A lower bound from overlapping impurity models for a hexagonal prism in the Hubbard model

The 12 sites have one orbital each, and the 18 bonds are 1–2–3–4–5–6, 7–8–9–10–11–12, 1–6, 1–7, 2–8, 3–9, 4–10, 5–11, 6–12 and 7–12. The Hamiltonian is H = −t Σ hᵢⱼ + U Σ nᵢ↑nᵢ↓, where hᵢⱼ = Σσ (c†ᵢσ cⱼσ + h.c.) hops along a bond. Here t = 1 and U = 4, so energies are in units of t.

We bound E₀, the lowest energy of this finite lattice model with six electrons, by writing H as small impurity models plus free electrons.

Bounds are rounded outwards (lower ones down, upper ones up, after a tiny safety margin that can shift even round values). Gaps and their percentages come from the printed numbers.

The one-electron levels are ±3, ±2 (twice), ±1 and 0 (four times), so six free electrons close a shell below a gap of 1.000. The best determinant found, which breaks spin symmetry with |n↑ − n↓| up to 0.12, gives −11.003 and a Lanczos vector of spin 0 over 48,400 determinants gives E₀ ≤ −12.090. The difference, 1.087, serves as the correlation energy.

Let P be the spin-summed density matrix of free electrons at a temperature τ. For τ = 0.5, the best of seven tried for single sites, the chemical potential is −1.43 and the occupations, each rounded from its full value, are 1.92, 1.52 (×2), 0.60, 0.11 (×4), 0.02 and under 0.01 (×3). In P, site i is tied to just one other orbital, its bath fᵢ ∝ Σ Pᵢⱼcⱼ over j ≠ i. Since 4n↑n↓ = 2(n − 1)² + 2(n − 1), we take from H, for each site, the two-orbital piece 2(nᵢ − 1)² − vΣσ(c†ᵢσfᵢσ + h.c.) + a(nᵢ − 1) + b(Σσ f†ᵢσfᵢσ − 1), with fᵢ normalized. What remains has no interaction, and the lowest energies of all the parts add up to a lower bound, although the fᵢ overlap. A piece's lowest energy is taken over all electron numbers. Below, fᵢ is row i of 100P, rounded and without its smallest entries, for the first of the equivalent sites; v, a and b are tuned; and the slack is the piece's mean in the symmetry-averaged trial state less its bound.

sites | fᵢ ∝ | v | a | b | energy ≥ | slack
1, 2, 3, 4, 5, 6, 7, 8, 9, 10, 11, 12 | 36c₇ + 33c₂ + 33c₆ + 22c₈ + 22c₁₂ − 11c₁₀ + 7c₃ + 7c₅ − 4c₄ | 0.63 | 2.5 | 0.33 | −1.0521 | 0.039

The 12 pieces add up to at least −12.6252. H's one-body matrix less theirs has eigenvalues e = −4.3120, −3.3745, −3.3740 (twice), −3.3676 (twice), −3.3259 (twice), −2.4720, −1.5218 (twice) and −0.6232, and the remainder is Σ e(n − 1) over those orbitals, plus (U/2)(6 − 12) = −12. With 6 electrons Σ e(n − 1) is at least 11.839, so E₀ ≥ −12 + 11.839 − 12.6252 = −12.7862. The 12 pieces' slacks add up to 0.468, which is 67% of the 0.6962 between this and the upper bound. The pieces take so much hopping that the gap at the Fermi level shrinks from 1.000 to almost nothing in the remainder.

With P unrounded, τ sets how far the baths reach. A piece can also be a bond with its baths (orthogonalized to it and each other), any one-body terms and tuned shares of U. Each bound is found and verified in about 0.03 s for sites and 0.2 s for bonds, and gaps are shares of the correlation energy.

τ | neighbours' share of Σ Pᵢⱼ², i ≠ j | E₀ ≥ from 12 sites | gap | E₀ ≥ from 18 bonds | gap
0.1 | 63% | −13.088 | 92% | −12.527 | 40%
0.2 | 66% | −12.961 | 80% | −12.527 | 40%
0.3 | 69% | −12.800 | 65% | −12.539 | 41%
0.5 | 75% | −12.695 | 56% | −12.587 | 46%
0.7 | 81% | −12.787 | 64% | −12.595 | 46%
1 | 87% | −12.873 | 72% | −12.592 | 46%
2 | 95% | −12.947 | 79% | −12.684 | 55%

At τ = 0.2, the 36 connected triples with their baths (up to six orbitals, 6.4 s) give E₀ ≥ −12.398, a gap of 28%. Without baths, the bounds and gaps are −14.001 (176%) for sites, −14.001 (176%) for bonds, −13.582 (137%) for triples and −12.873 (72%) for connected sets of four. At best, −12.398 ≤ E₀ ≤ −12.090. At other U, the best of those temperatures give:

U | best determinant | E₀ ≤ | τ | E₀ ≥ from sites | gap | τ | E₀ ≥ from bonds | gap
0.5 | −13.6249 | −13.6471 | 0.2 | −13.6837 | 165% | 0.1 | −13.6607 | 61%
1 | −13.249 | −13.335 | 0.3 | −13.446 | 129% | 0.1 | −13.385 | 58%
2 | −12.499 | −12.817 | 0.3 | −13.105 | 91% | 0.1 | −12.979 | 51%
8 | −9.499 | −11.312 | 0.5 | −12.382 | 59% | 1 | −12.141 | 46%